Temple and Schur bounds for Ni₆ as a singly bridged pair of triangles

All 6 sites are Ni²⁺ (s = 1). H = Σ J Sᵢ·Sⱼ over 7 bonds (model values, cm⁻¹):
J = 12 on 1–2
J = 10 on 1–3, 2–3, 4–5, 4–6, 5–6
J = −4 on 3–4
Bound E(S), the lowest energy of total spin S, and find the ground state's spin.

Bounds are rounded outwards (lower ones down, upper ones up), and the squared elements w and the terms of Schur's sum are rounded up. Errors and differences come from the printed numbers.

With S(…) summing spins, H is H₀ = 12 S₁·S₂ + 10 S(1,2)·S₃ + 10 S₄·S₆ + 10 S(4,6)·S₅ plus V = −4 S₃·S₄. If S(1,2), S(1,2,3), S(4,6) and S(4,5,6) have spins a, b, c and d, H₀ has Kambe's levels ε = a(a+1) + 5 b(b+1) + 5 d(d+1) − 64. Also −4 S₃·S₄ ≥ −4×1×1 = −4.

By Weyl, a sector's nth level is at least its nth ε − 4; ρ is this bound for n = 2. Its first Kambe state has ⟨H⟩ = η ≥ E, where each bond of V adds J × projection factors × the dot product of the groups it joins. V's squared elements w to other states follow from 6j symbols, and only nonzero ones are listed. Temple gives E ≥ η − Σw/(ρ − η) if η < ρ. The Schur complement gives E ≥ L if L < ρ and Σ w/(ε − 4 − L) ≤ η − L.

S = 0, 15 multiplets: (a, b, c, d) = (1, 0, 1, 0) at ε = −62, (0, 1, 0, 1) at −44, (0, 1, 1, 1) at −44, (0, 1, 2, 1) at −44, …
  η = −62 + 0 = −62, and ρ = −48.
  To (1, 1, 0, 1) at −42: w = 4²×4/9 < 7.112
  To (1, 1, 1, 1) at −42: w = 4²×1/3 < 5.334
  To (1, 1, 2, 1) at −42: w = 4²×5/9 < 8.889
  Temple: E ≥ −62 − 21.335/14 ≥ −63.524.
  Schur: L = −63.238 works, as 7.112/17.238 + 5.334/17.238 + 8.889/17.238 ≤ 0.4126 + 0.3095 + 0.5157 = 1.2378 ≤ 1.238.

S = 1, 36 multiplets: (a, b, c, d) = (0, 1, 1, 0) at ε = −54, (1, 0, 0, 1) at −52, (1, 0, 1, 1) at −52, (1, 0, 2, 1) at −52, …
  η = −54 + 0 = −54, and ρ = −56.
  To (0, 1, 0, 1) at −44: w = 4²×4/9 < 7.112
  To (0, 1, 1, 1) at −44: w = 4²×1/3 < 5.334
  To (0, 1, 2, 1) at −44: w = 4²×5/9 < 8.889
  Temple fails, as η ≥ ρ.
  Schur: L = −56.508 works, as 7.112/8.508 + 5.334/8.508 + 8.889/8.508 ≤ 0.836 + 0.627 + 1.0448 = 2.5078 ≤ 2.508.

Diagonalization certifies −62.93426 ≤ E(0) ≤ −62.93425. Errors from that upper end, relative to η − E ≈ −62 + 62.93425 = 0.93425, with Schur and Ritz keeping the lowest Kambe states exactly:
  Weyl: ≥ −66 (328%)
  Temple: ≥ −63.524 (63%)
  1 to 4 states: ≥ −63.238 (33%), ≤ −62 (100%)
  7 to 10 states: ≥ −62.93495 (0.075%), ≤ −62.9303 (0.42%)
  14 states: ≥ −62.93426 (<0.01%), ≤ −62.93425 (<0.01%)
Second-order perturbation theory, −62 − 7.112/20 − 5.334/20 − 8.889/20 ≈ −63.067, is too low by 14% of η − E.

For other spins Weyl gives E(2) ≥ −48 from (0, 1, 0, 1), E(3) ≥ −28 from (0, 1, 1, 2), E(4) ≥ −6 from (1, 2, 1, 2), and no less for the rest. So S = 0 is lowest, by between −56.508 + 62.93425 = 6.42625 and −54 + 62.93426 = 8.93426 cm⁻¹.